Proving Temple's hypothesis for ¹Σ⁺, ³Σ⁺ and ³Π in BeLiHe⁷⁺ (line with spacings R and 3R/2, R = 0.8 bohr)

Two electrons move in the continuum around fixed nuclei: Li, He and Be lie on a line in that order, with spacings R and 3R/2, where R = 0.8. In atomic units Ĥ = h₁ + h₂ + 1/r₁₂, with h = −∇²/2 − 3/r_Li − 2/r_He − 4/r_Be. Energies omit the nuclear repulsion, 6/0.8 + 8/1.2 + 12/2 ≈ 20.167. The point group is C∞v, of whose rotations about the z axis only multiples of 45° are used to sort the states. In each of the sectors ¹Σ⁺ (totally symmetric), ³Σ⁺ and ³Π (transforming like x), the levels are E₀ ≤ E₁ ≤ …, with each multiplet counted once. How much repulsion must a bound on E₁ keep for Temple's inequality to bound E₀?

Bounds are rounded outwards (lower ones and ρ down, upper ones up). Gaps and widths come from the printed numbers, and the gaps are rounded up.

For a normalized ψ of K symmetrized correlated Gaussians, λ = ⟨Ĥ⟩ is an upper bound and r = (Ĥ − λ)ψ is the residual. If λ < ρ ≤ E₁, then (Ĥ − E₀)(Ĥ − ρ) ≥ 0, which gives Temple's E₀ ≥ λ − ‖r‖²/(ρ − λ). Even with half its kinetic energy, h is certified to stay above −23. So with T the electrons' kinetic energy and any s > 0, Ĥ + c ≥ (T + s)/2 for c = 46 + s/2. Dividing the product by Ĥ + c discounts the residual's short wavelengths, and gives the weighted bound E₀ ≥ λ − μ(ρ + c)/(ρ − λ) for a certified μ ≥ 2⟨r|(T + s)⁻¹|r⟩. Both norms are rounded up far enough to cover the rounding of λ.

The states of h below −1.96 are counted by the eigenvalues above 1 of its Birman–Schwinger kernel. Expanding that in 1950 Sturmians, with a bound on the rest, shows that eigenvalue number 29 is at most 0.98, so there are only 28: 10×σ + 5×π + 3×δ + φ. Gaussian orbitals |i⟩ approximate those, and 5×σ + 3×π + δ more, marked °, allow for correlation. Bounds on their residuals prove h ≥ Σ eᵢ|i⟩⟨i| − 1.96(1 − P), where P projects on all 41. These are the main ones used below, with their radius about the centre of charge, their mean inverse distance from each kind of centre (which shows where they sit) and their e:

orbital | √⟨r²⟩ | ⟨1/r_Li⟩ | ⟨1/r_He⟩ | ⟨1/r_Be⟩ | e
1σ | 0.986 | 0.53 | 0.90 | 3.89 | −11.234
2σ | 0.970 | 2.51 | 1.84 | 0.69 | −9.520
3σ | 0.958 | 1.76 | 1.85 | 0.97 | −6.941
1π | 1.19 | 0.77 | 1.01 | 0.88 | −5.269
4σ | 1.6 | 0.63 | 0.87 | 0.87 | −4.363
2π | 1.5 | 0.82 | 0.82 | 0.86 | −4.245
5σ | 1.7 | 0.65 | 0.84 | 1.00 | −4.055
6σ | 1.6 | 0.99 | 0.82 | 0.85 | −3.484
7σ | 2.2 | 0.76 | 0.70 | 0.54 | −3.132
4π | 2.1 | 0.60 | 0.58 | 0.61 | −2.766
5π | 2.8 | 0.46 | 0.47 | 0.49 | −2.361
11σ° | 1.7 | 1.45 | 1.60 | 0.93 | −1.650
8π° | 1.9 | 0.90 | 0.85 | 1.20 | −0.876
15σ° | 1.8 | 1.51 | 0.80 | 2.58 | −0.192

Without repulsion a configuration has its bare energy, the sum of its e. A state with an electron outside P is only known to lie above −11.234 − 1.96 = −13.194, a ceiling on every bound from these orbitals. Bazley's projection restores part of the repulsion: by Cauchy–Schwarz, 1/r₁₂ is at least the operator that is (Q r₁₂ Q)⁻¹ on a set Q of configurations and 0 elsewhere, so that replacement lowers every level. A bound is set either by an eigenvalue of the matrix inside Q or by something left outside. Q starts from the lowest two configurations. Each later step adds the lowest one outside if that holds the bound down, and otherwise the one that gains most at that step. The first few give a certificate: with their bare energies D on a diagonal and a rounded matrix M ≥ Q r₁₂ Q, completing squares in D + M⁻¹ − x leaves as many negative ones as there are eigenvalues below x. That is done with the exact M⁻¹ and shown rounded, without terms under 0.0005, and rounding M and x can leave it a little below the table's row for the same configurations. The conclusions use each table's last row, and not these short certificates. Each table also shows how far below λ the two bounds on E₀ fall with that ρ, rounded up.

¹Σ⁺ has 15·16/2 (σ⊗σ) + 8·9/2 (π⊗π) + 4·5/2 (δ⊗δ) + 1·2/2 (φ⊗φ) = 167 configurations. With K = 256 (51 s), λ = −20.42800, ‖r‖² = 1.19, s = 10, c = 51 and μ = 1.72×10⁻⁵.

added to Q | its bare energy | ρ set by | ρ | ρ − λ | Temple gap | weighted gap
nothing |  | 1σ 2σ | −20.754 | −0.32600 | no bound | no bound
(1σ)² | −11.234 − 11.234 = −22.468 | Q's matrix | −20.745 | −0.31700 | no bound | no bound
1σ 2σ | −11.234 − 9.520 = −20.754 | Q's matrix | −20.092 | 0.33600 | 3.55 | 0.00159
1σ 3σ | −11.234 − 6.941 = −18.175 | Q's matrix | −20.040 | 0.38800 | 3.07 | 0.00138
1σ 15σ° | −11.234 − 0.192 = −11.426 | Q's matrix | −20.035 | 0.39300 | 3.03 | 0.00136
1σ 6σ | −11.234 − 3.484 = −14.718 | Q's matrix | −20.028 | 0.40000 | 2.98 | 0.00134
1σ 4σ | −11.234 − 4.363 = −15.597 | Q's matrix | −20.024 | 0.40400 | 2.95 | 0.00132
all 167 |  | Q's matrix | −19.947 | 0.48100 | 2.48 | 0.00112

In this order it takes two configurations to lift ρ above λ. For the first three, with x = −20.042:

rows of M | rows of M⁻¹, to four decimals | diagonal of D + M⁻¹ − x
0.582  −0.164  −0.081 | 1.8012  0.2145  0.1622 | −0.6248
−0.164  1.679  −0.399 | 0.2145  0.6635  0.1977 | −0.0485
−0.081  −0.399  1.427 | 0.1622  0.1977  0.7653 | 2.6323

The quadratic form is about 2.632(v₃ + 0.062v₁ + 0.075v₂)² − 0.635(v₁ − 0.319v₂)² + 0.0012v₂². Outside Q nothing is below (2σ)² at −19.040, so E₁ ≥ −20.042, against the table's −20.040.

³Σ⁺ has 15·14/2 (σ⊗σ) + 8·7/2 (π⊗π) + 4·3/2 (δ⊗δ) = 139 configurations. With K = 256 (51 s), λ = −20.132275, ‖r‖² = 0.982, s = 10, c = 51 and μ = 9.31×10⁻⁶.

added to Q | its bare energy | ρ set by | ρ | ρ − λ | Temple gap | weighted gap
nothing |  | 1σ 3σ | −18.175 | 1.957275 | 0.502 | 0.000157
1σ 2σ | −11.234 − 9.520 = −20.754 | 1σ 3σ | −18.175 | 1.957275 | 0.502 | 0.000157
1σ 3σ | −11.234 − 6.941 = −18.175 | Q's matrix | −17.464 | 2.668275 | 0.369 | 0.000118
1σ 5σ | −11.234 − 4.055 = −15.289 | Q's matrix | −17.452 | 2.680275 | 0.367 | 0.000117
1σ 6σ | −11.234 − 3.484 = −14.718 | Q's matrix | −17.441 | 2.691275 | 0.365 | 0.000117
1σ 7σ | −11.234 − 3.132 = −14.366 | Q's matrix | −17.434 | 2.698275 | 0.364 | 0.000116
1σ 11σ° | −11.234 − 1.650 = −12.884 | Q's matrix | −17.427 | 2.705275 | 0.363 | 0.000116
all 139 |  | Q's matrix | −17.387 | 2.745275 | 0.358 | 0.000114

Dropping the repulsion already gives ρ > λ. For the first three, with x = −17.453:

rows of M | rows of M⁻¹, to four decimals | diagonal of D + M⁻¹ − x
1.740  −0.345  0.095 | 0.6028  0.1371  −0.0165 | −2.6982
−0.345  1.489  −0.234 | 0.1371  0.7194  0.1018 | −0.0026
0.095  −0.234  1.525 | −0.0165  0.1018  0.6724 | 2.8364

The quadratic form is about 2.836(v₃ − 0.006v₁ + 0.036v₂)² − 2.698(v₁ − 0.051v₂)² + 0.0007v₂². Outside Q nothing is below 2σ 3σ at −16.461, so E₁ ≥ −17.453, against the table's −17.452.

³Π has 15·8 (σ⊗π) + 8·4 (π⊗δ) + 4·1 (δ⊗φ) = 156 configurations. With K = 256 (81 s), λ = −15.73259, ‖r‖² = 1.01, s = 10, c = 51 and μ = 4.57×10⁻⁵. This ψ also reaches ³Φ, which Bazley's bound puts above −13.194.

added to Q | its bare energy | ρ set by | ρ | ρ − λ | Temple gap | weighted gap
nothing |  | 1σ 2π | −15.479 | 0.25359 | 3.99 | 0.00641
1σ 1π | −11.234 − 5.269 = −16.503 | 1σ 2π | −15.479 | 0.25359 | 3.99 | 0.00641
1σ 2π | −11.234 − 4.245 = −15.479 | Q's matrix | −14.806 | 0.92659 | 1.10 | 0.00179
1σ 5π | −11.234 − 2.361 = −13.595 | Q's matrix | −14.793 | 0.93959 | 1.08 | 0.00177
1σ 4π | −11.234 − 2.766 = −14.000 | 2σ 1π | −14.789 | 0.94359 | 1.08 | 0.00176
2σ 1π | −9.520 − 5.269 = −14.789 | Q's matrix | −14.779 | 0.95359 | 1.06 | 0.00174
1σ 8π° | −11.234 − 0.876 = −12.110 | Q's matrix | −14.768 | 0.96459 | 1.05 | 0.00172
all 156 |  | Q's matrix | −14.727 | 1.00559 | 1.01 | 0.00165

Dropping the repulsion already gives ρ > λ. For the first three, with x = −14.794:

rows of M | rows of M⁻¹, to four decimals | diagonal of D + M⁻¹ − x
1.431  −0.359  −0.049 | 0.7422  0.1686  0.0325 | −0.9668
−0.359  1.639  −0.305 | 0.1686  0.6615  0.0777 | −0.0235
−0.049  −0.305  2.704 | 0.0325  0.0777  0.3792 | 1.5782

The quadratic form is about 1.578(v₃ + 0.021v₁ + 0.049v₂)² − 0.967(v₁ − 0.173v₂)² + 0.0015v₂². Outside Q nothing is below 2σ 1π at −14.789, so E₁ ≥ −14.794, against the table's −14.793.

Below, E₀ is enclosed by λ and the smallest gap. Separate Ritz calculations bound E₁ from above. The width of E₀'s enclosure is given relative to the ionization energy (the ion's ground energy, from a separate trial function, less this level's upper bound: −11.233 + 20.428 = 9.195 for ¹Σ⁺, −11.233 + 20.132 = 8.899 for ³Σ⁺, −11.233 + 15.732 = 4.499 for ³Π).

sector | leading configurations of E₀ → E₁ (uncertified) | E₀ | width | E₁ | E₁ − E₀
¹Σ⁺ | (1σ)² (61%) → 1σ 2σ (60%) | [−20.42912, −20.42800] | 0.012% | [−19.947, −19.845] | [0.481, 0.585]
³Σ⁺ | 1σ 2σ (over 99%) → 1σ 3σ (99%) | [−20.132389, −20.132275] | 0.0013% | [−17.387, −17.371] | [2.745, 2.762]
³Π | 1σ 1π (95%) → 1σ 2π (93%) | [−15.73424, −15.73259] | 0.037% | [−14.727, −14.703] | [1.005, 1.032]

The lowest triplet is ³Σ⁺, as the same methods give ³Π ≥ −15.73424, ³Δ ≥ −13.955 and at least −13.194 in every other sector.